The spectral gap from a supersymmetric partner

(a) On the line let W = 3x³/2 − 3x²/2 − x/2 and H₋ = −d²/dx² + W² − W′. Bound the gap Δ above its ground state.
(b) As in (a), with W = 3x³/2 − 3x²/2 − x.

Bounds are rounded outwards (lower ones down, upper ones up). Percentages come from the rounded numbers as printed.

(a) With Q = d/dx + W, H₋ = Q†Q annihilates the normalizable exp(−∫W). QQ† has the same spectrum without that zero, so Δ is the lowest level of H = QQ† = −d²/dx² + V, with V = W² + W′. Here V = 9x⁶/4 − 9x⁵/2 + 3x⁴/4 + 3x³/2 + 19x²/4 − 3x − 1/2.

The Bakry–Émery bound Δ ≥ inf 2W′ says nothing, as 2W′ = 9x² − 6x − 1 gets down to about −2.0.

For real w(x), integrating ‖ψ′ + wψ‖² by parts gives H = A†A + U, with A = d/dx + w and U = V + w′ − w². As A†A ≥ 0, Δ ≥ inf U, and a number lies under U if the difference can be written with no negative term.

With w = ax, U = 9x⁶/4 − 9x⁵/2 + 3x⁴/4 + 3x³/2 + (19/4 − a²)x² − 3x + a − 1/2, and inf U is largest near a = 1.58. For w = 3x/2,
  w′ = 3/2 and w² = 9x²/4
  U = 9x⁶/4 − 9x⁵/2 + 3x⁴/4 + 3x³/2 + 5x²/2 − 3x + 1
  U − 1/4 = (x − 1/2)²[(x − 5/4)²[(9/4)(x + 3/4)² + 5649/9568] + (300/299)(x − 101/320)²] + x²/64 ≥ 0
so Δ ≥ 1/4 = 0.25.

With w = bx + a, U = 9x⁶/4 − 9x⁵/2 + 3x⁴/4 + 3x³/2 + (19/4 − b²)x² − (2ab + 3)x − a² + b − 1/2, and inf U is largest near a = −0.695 and b = 2.11. For w = 21x/10 − 7/10,
  w′ = 21/10 and w² = 441x²/100 − 147x/50 + 49/100
  U = 9x⁶/4 − 9x⁵/2 + 3x⁴/4 + 3x³/2 + 17x²/50 − 3x/50 + 111/100
  U − 11/10 = (9/100)(x − 1/3)² + (9/4)x²(x² − x − 1/3)² ≥ 0
so Δ ≥ 11/10 = 1.1.

No orthogonality is needed for an upper bound on the partner. Take ψ = φ = e^(−5(x − 1/3)²/4), so that ψ′/φ = 5/6 − 5x/2. Averaging over the normalized φ², x is Gaussian with mean 1/3 and variance 1/5, so ⟨x⟩ = 1/3, ⟨x²⟩ = 14/45, ⟨x³⟩ = 32/135, ⟨x⁴⟩ = 538/2025, ⟨x⁵⟩ = 338/1215 and ⟨x⁶⟩ = 6532/18225. Then
  kinetic = ⟨25x²/4 − 25x/6 + 25/36⟩ = 35/18 − 25/18 + 25/36 = 5/4
  potential = ⟨9x⁶/4 − 9x⁵/2 + 3x⁴/4 + 3x³/2 + 19x²/4 − 3x − 1/2⟩ = 1633/2025 − 169/135 + 269/1350 + 16/45 + 133/90 − 1 − 1/2 = 353/4050
and Δ ≤ 5/4 + 353/4050 = 10831/8100 < 1.338.

So 1.100 ≤ Δ ≤ 1.338, a gap of 18% of Δ itself. Numerically (uncertified) Δ ≈ 1.3160. On the same scale the lower bounds 0.250 and 1.100 miss it by 81% and 16%, and the upper by 1.7%.

(b) Here V = 9x⁶/4 − 9x⁵/2 − 3x⁴/4 + 3x³ + 11x²/2 − 3x − 1.

The Bakry–Émery bound Δ ≥ inf 2W′ says nothing, as 2W′ = 9x² − 6x − 2 gets down to about −3.0.

With w = bx + a, U = 9x⁶/4 − 9x⁵/2 − 3x⁴/4 + 3x³ + (11/2 − b²)x² − (2ab + 3)x − a² + b − 1, and inf U is largest near a = −0.646 and b = 2.07. For w = 21x/10 − 7/10,
  w′ = 21/10 and w² = 441x²/100 − 147x/50 + 49/100
  U = 9x⁶/4 − 9x⁵/2 − 3x⁴/4 + 3x³ + 109x²/100 − 3x/50 + 61/100
  U − 3/5 = (9/100)(x − 1/3)² + (9/4)x²(x² − x − 2/3)² ≥ 0
so Δ ≥ 3/5 = 0.6.

Take ψ = φ = e^(−6(x − 1/4)²/5), so that ψ′/φ = 3/5 − 12x/5. Averaging over the normalized φ², x is Gaussian with mean 1/4 and variance 5/24, so ⟨x⟩ = 1/4, ⟨x²⟩ = 13/48, ⟨x³⟩ = 11/64, ⟨x⁴⟩ = 163/768, ⟨x⁵⟩ = 201/1024 and ⟨x⁶⟩ = 9959/36864. Then
  kinetic = ⟨144x²/25 − 72x/25 + 9/25⟩ = 39/25 − 18/25 + 9/25 = 6/5
  potential = ⟨9x⁶/4 − 9x⁵/2 − 3x⁴/4 + 3x³ + 11x²/2 − 3x − 1⟩ = 9959/16384 − 1809/2048 − 163/1024 + 33/64 + 143/96 − 3/4 − 1 = −8819/49152
and Δ ≤ 6/5 − 8819/49152 < 1.021.

So 0.600 ≤ Δ ≤ 1.021, a gap of 42% of Δ itself. Numerically (uncertified) Δ ≈ 0.9926. On the same scale the lower bound misses it by 40%, and the upper by 2.9%.